Three-index conditions on a few orbitals: SiO₂⁺, (11e, 10o)

The model geometry is linear, with these bond lengths in Å: each Si–O 1.56. H is the Coulomb Hamiltonian of 11 electrons in the 10 natural orbitals of a ²B₃g CASSCF/cc-pVDZ solution, with 9 inner orbitals (4 ag, 3 b₁u, 1 b₂u, 1 b₃u) kept full. This finite model is defined by its integrals in double precision, and its lower bounds say nothing about the continuum.

Orbitals (D2h labels; main atomic weights; outer means beyond the valence shells):
1 (b₃u): π(Si–O); O 2p 76%, Si 3p 23%
2 (ag): σ(Si–O); O 2p 65%, Si 3s 33%
3 (b₂g): nonbonding π; O 2p 98%
4 (b₁u): σ(Si–O); O 2p 84%, Si 3p 13%
5 (b₂u): π(Si–O); O 2p 71%, Si 3p 28%
6 (b₃g): nonbonding π; O 2p 99%
7 (b₂u): π*(Si–O); Si 3p 69%, O 2p 28%
8 (ag): σ*(Si–O); Si 3s 59%, O 2p 31%
9 (b₃u): π*(Si–O); Si 3p 73%, O 2p 22%
10 (b₁u): partly outer Si pσ

The determinant Φ with occupations |2222210000⟩ and unpaired spins up lies at −438.1555 hartree. E is H's lowest doublet eigenvalue, in millihartree (mEh) from there, and −E will be called the correlation energy. On which orbitals must T1 and T2′ be imposed to mend the DQG lower bound?

Energy bounds are rounded outwards (lower ones down, upper ones up). The gaps and percentages that follow come from the printed numbers.

⟨H⟩ is linear in the one- and two-electron density matrices (the moments), so its minimum under conditions that every state obeys is a lower bound, here certified in interval arithmetic. The minimizing moments are called the optimum. With annihilators a, occupations n = a†a and their total N, ⟨B†B⟩ ≥ 0 for any linear combination B of monomials aa (D), a†a† (Q) or a†a (G). For aaa (T1) or a†aa (T2), the three-electron terms cancel in ⟨B†B + BB†⟩ ≥ 0. T2′ is ⟨B†B + CC†⟩ ≥ 0, where C is of type a†aa and B adds single annihilators to it. With S_z = S = 1/2, the sum rules are ⟨X(N↑ − 6)⟩ = ⟨X(N↓ − 5)⟩ = ⟨XS₊⟩ = 0 for X = 1 or a†a.

Full CI (3,460 ²B₃g functions) gives a state Ψ with the leading weights |2222210000⟩ 0.842, |2222111000⟩ 0.036, |2212120010⟩ 0.019, |2221120100⟩ 0.019, |2122111100⟩ 0.0083, |2222012000⟩ 0.0081 and occupations 1.973, 1.963, 1.958, 1.939, 1.876, 1.038, 0.086, 0.081, 0.067, 0.018. Another doublet lies only about 7.6 mEh higher, so an optimum may resemble a mixture of states more than Ψ. Ψ proves E ≤ −224.33 and is numerically exact, so a lower bound's gap to that is its own slack. DQG gives E ≥ −265.2 in 0.7 s, a gap of 40.87 mEh, or 18% of the correlation energy.

Restricted to k orbitals, T1 and T2′ are matrices with one row for each operator, or C(2k,3) + 2k C(2k,2) + 2k rows. The DQG optimum, with (uncertified) occupations 1.897, 1.948, 1.683, 1.932, 1.865, 1.360, 0.102, 0.105, 0.082, 0.026, violates them by over 10⁻⁵ on 4 of the 45 pairs, 46 of the 120 triples and 158 of the 210 quadruples of orbitals. An eigenvalue is the least value of a condition's mean square over B with coefficients of norm 1. Each line below adds the conditions on one of the most violated sets to DQG, or on all sets of a size at once, as separate matrices.
orbitals | rows | lowest eigenvalue | E ≥ | DQG gap closed
{6,7} | 32 | −0.0057 | −265.2 | 0%
{3,9} | 32 | −0.0035 | −265.2 | 0%
{1,3,9} | 116 | −0.023 | −264.5 | 1.7%
{5,6,7} | 116 | −0.021 | −264.7 | 1.2%
{3,7,9} | 116 | −0.012 | −265.0 | 0.5%
{1,2,3,9} | 288 | −0.023 | −264.4 | 2.0%
{1,3,4,9} | 288 | −0.023 | −264.5 | 1.7%
{1,3,5,9} | 288 | −0.023 | −264.5 | 1.7%
{1,3,6,9} | 288 | −0.023 | −264.5 | 1.7%
all pairs | 1440 | – | −265.2 | 0%

Now grow the best of those quadruples, 1 [π(Si–O)], 2 [σ(Si–O)], 3 [nonbonding π] and 9 [π*(Si–O)], by adding each time the orbital that exposes the lowest eigenvalue. The DQG optimum violates T1 on the set. For B = a₉↓a₃↓a₁↓ (braces are anticommutators), {B†, B} = n₁↓n₃↓n₉↓ + (1−n₁↓)(1−n₃↓)(1−n₉↓) = 1 − n₁↓ − n₃↓ − n₉↓ + n₁↓n₃↓ + n₁↓n₉↓ + n₃↓n₉↓ has the mean 0.002 in Ψ, but −0.023 in that optimum.
The DQG optimum violates T2′ on the set. Take B₁ = a†₃↑a₃↓a₁↓ and B₂ = a†₉↑a₉↓a₁↓.
rounded mean of | Ψ | DQG
{B₁†, B₁} = n₁↓(1−n₃↑)n₃↓ + (1−n₁↓)n₃↑(1−n₃↓) = n₃↑ − n₁↓n₃↑ + n₁↓n₃↓ − n₃↑n₃↓ | 0.017 | 0.016
{B₂†, B₂} = n₁↓(1−n₉↑)n₉↓ + (1−n₁↓)n₉↑(1−n₉↓) | 0.018 | 0.011
{B₁†, B₂} = [n₁↓ + (1−n₁↓)]a†₃↓a†₉↑a₉↓a₃↑ = a†₃↓a†₉↑a₉↓a₃↑ | −0.016 | −0.018
In the last column the cross term's size exceeds the Cauchy–Schwarz limit √(0.016×0.011) = 0.013. For B = B₁ + B₂, ⟨B†B + BB†⟩ = 0.016 + 0.011 − 2×0.018 = −0.009, against 0.003 in Ψ. With 288 rows on {1,2,3,9} (0.8 s), E ≥ −264.4: 2.0% of the DQG gap is closed.

Adding orbital 4, 5, 6, 7, 8 or 10 would expose an eigenvalue of −0.0031, −0.0038, −0.0035, −0.010, −0.0055 or −0.0022, so 7 [π*(Si–O)] is next. The previous optimum violates T1 on the enlarged set. Take B₁ = a₇↓a₇↑a₃↓, B₂ = a₉↑a₃↓a₁↓, B₃ = a₉↓a₃↑a₁↓ and B₄ = a₉↓a₃↓a₁↑, with {B₁†, B₃} = 0.
rounded mean of | Ψ | optimum
{B₁†, B₁} = n₃↓n₇↑n₇↓ + (1−n₃↓)(1−n₇↑)(1−n₇↓) = 1 − n₃↓ − n₇↑ − n₇↓ + n₃↓n₇↑ + n₃↓n₇↓ + n₇↑n₇↓ | 0.027013 | 0.272338
{B₂†, B₂} = n₁↓n₃↓n₉↑ + (1−n₁↓)(1−n₃↓)(1−n₉↑) | 0.024964 | 0.022715
{B₃†, B₃} = n₁↓n₃↑n₉↓ + (1−n₁↓)(1−n₃↑)(1−n₉↓) | 0.018161 | 0.014592
{B₄†, B₄} = n₁↑n₃↓n₉↓ + (1−n₁↑)(1−n₃↓)(1−n₉↓) | 0.009047 | 0.006592
{B₁†, B₂} = −[n₃↓ + (1−n₃↓)]a†₇↑a†₇↓a₉↑a₁↓ = −a†₇↑a†₇↓a₉↑a₁↓ | 0.000130 | −0.003466
{B₁†, B₄} = −[n₃↓ + (1−n₃↓)]a†₇↑a†₇↓a₉↓a₁↑ = −a†₇↑a†₇↓a₉↓a₁↑ | −0.000331 | −0.000601
{B₂†, B₃} = [n₁↓ + (1−n₁↓)]a†₃↓a†₉↑a₉↓a₃↑ = a†₃↓a†₉↑a₉↓a₃↑ | −0.015853 | −0.017707
{B₂†, B₄} = [n₃↓ + (1−n₃↓)]a†₁↓a†₉↑a₉↓a₁↑ = a†₁↓a†₉↑a₉↓a₁↑ | −0.006467 | −0.006923
{B₃†, B₄} = [n₉↓ + (1−n₉↓)]a†₁↓a†₃↑a₃↓a₁↑ = a†₁↓a†₃↑a₃↓a₁↑ | −0.000899 | 0.003534
For B = B₁ + 49B₂ + 54B₃ + 23B₄, the last column gives ⟨B†B + BB†⟩ = 0.272338 + 2401×0.022715 + 2916×0.014592 + 529×0.006592 − 98×0.003466 − 46×0.000601 − 5292×0.017707 − 2254×0.006923 + 2484×0.003534 = −0.050251, against 17.002620 in Ψ.
The previous optimum violates T2′ on the enlarged set. For B = a†₇↓a₉↓a₃↓, {B†, B} = n₃↓(1−n₇↓)n₉↓ + (1−n₃↓)n₇↓(1−n₉↓) = n₇↓ − n₃↓n₇↓ + n₃↓n₉↓ − n₇↓n₉↓ has the mean 0.011 in Ψ, but −0.008 in that optimum. With 580 rows on {1,2,3,7,9} (0.9 s), E ≥ −264.2: 2.4% of the DQG gap is closed.

Adding orbital 4, 5, 6, 8 or 10 would expose an eigenvalue of −0.0027, −0.013, −0.013, −0.0072 or −0.0028, so 6 [nonbonding π] is next. The previous optimum violates T1 on the enlarged set. Take B₁ = a₇↓a₃↓a₁↓ and B₂ = a₉↓a₆↓a₁↓.
rounded mean of | Ψ | optimum
{B₁†, B₁} = n₁↓n₃↓n₇↓ + (1−n₁↓)(1−n₃↓)(1−n₇↓) = 1 − n₁↓ − n₃↓ − n₇↓ + n₁↓n₃↓ + n₁↓n₇↓ + n₃↓n₇↓ | 0.026 | 0.041
{B₂†, B₂} = n₁↓n₆↓n₉↓ + (1−n₁↓)(1−n₆↓)(1−n₉↓) | 0.013 | 0.002
{B₁†, B₂} = [n₁↓ + (1−n₁↓)]a†₃↓a†₇↓a₉↓a₆↓ = a†₃↓a†₇↓a₉↓a₆↓ | 0.013 | 0.025
In the last column the cross term's size exceeds the Cauchy–Schwarz limit √(0.041×0.002) = 0.009. For B = B₁ − 2B₂, ⟨B†B + BB†⟩ = 0.041 + 4×0.002 − 4×0.025 = −0.051, against 0.026 in Ψ.
The previous optimum violates T2′ on the enlarged set. Take B₁ = a†₉↑a₇↓a₃↓, B₂ = a†₉↑a₉↓a₆↓ and B₃ = a†₇↑a₇↓a₆↓.
rounded mean of | Ψ | optimum
{B₁†, B₁} = n₃↓n₇↓(1−n₉↑) + (1−n₃↓)(1−n₇↓)n₉↑ = n₉↑ + n₃↓n₇↓ − n₃↓n₉↑ − n₇↓n₉↑ | 0.028 | 0.032
{B₂†, B₂} = n₆↓(1−n₉↑)n₉↓ + (1−n₆↓)n₉↑(1−n₉↓) | 0.023 | 0.018
{B₃†, B₃} = n₆↓(1−n₇↑)n₇↓ + (1−n₆↓)n₇↑(1−n₇↓) | 0.018 | 0.018
{B₁†, B₂} = [(1−n₉↑) + n₉↑]a†₃↓a†₇↓a₉↓a₆↓ = a†₃↓a†₇↓a₉↓a₆↓ | 0.013 | 0.025
{B₁†, B₃} = −[n₇↓ + (1−n₇↓)]a†₃↓a†₇↑a₉↑a₆↓ = −a†₃↓a†₇↑a₉↑a₆↓ | −0.002 | −0.022
{B₂†, B₃} = [n₆↓ + (1−n₆↓)]a†₇↑a†₉↓a₉↑a₇↓ = a†₇↑a†₉↓a₉↑a₇↓ | −0.002 | −0.002
For B = B₁ − B₂ + B₃, the last column gives ⟨B†B + BB†⟩ = 0.032 + 0.018 + 0.018 − 2×0.025 − 2×0.022 + 2×0.002 = −0.022, against 0.043 in Ψ. With 1,024 rows on {1,2,3,6,7,9} (1.1 s), E ≥ −262.9: 5.6% of the DQG gap is closed.

Adding orbital 4, 5, 8 or 10 would expose an eigenvalue of −0.0051, −0.016, −0.0084 or −0.0039, so 5 [π(Si–O)] is next. With 1,652 rows on {1,2,3,5,6,7,9} (2.5 s), E ≥ −257.6: 19% of the DQG gap is closed.

Adding orbital 4, 8 or 10 would expose an eigenvalue of −0.0091, −0.010 or −0.0044, so 8 [σ*(Si–O)] is next. With 2,496 rows on {1,2,3,5,6,7,8,9} (4.4 s), E ≥ −253.4: 29% of the DQG gap is closed.

Adding orbital 4 or 10 would expose an eigenvalue of −0.014 or −0.011, so 4 [σ(Si–O)] is next. With 3,588 rows on {1,2,3,4,5,6,7,8,9} (6.5 s), E ≥ −246.1: 47% of the DQG gap is closed.

Orbital 10 [partly outer Si pσ] comes last. With 4,960 rows on {1,2,3,4,5,6,7,8,9,10} (17 s), E ≥ −227.91: 91% of the DQG gap is closed, and 3.58 mEh (1.6% of the correlation energy) is left.

So 9 of the 10 orbitals, with 72% of the rows, bring 51% of what all 10 gain.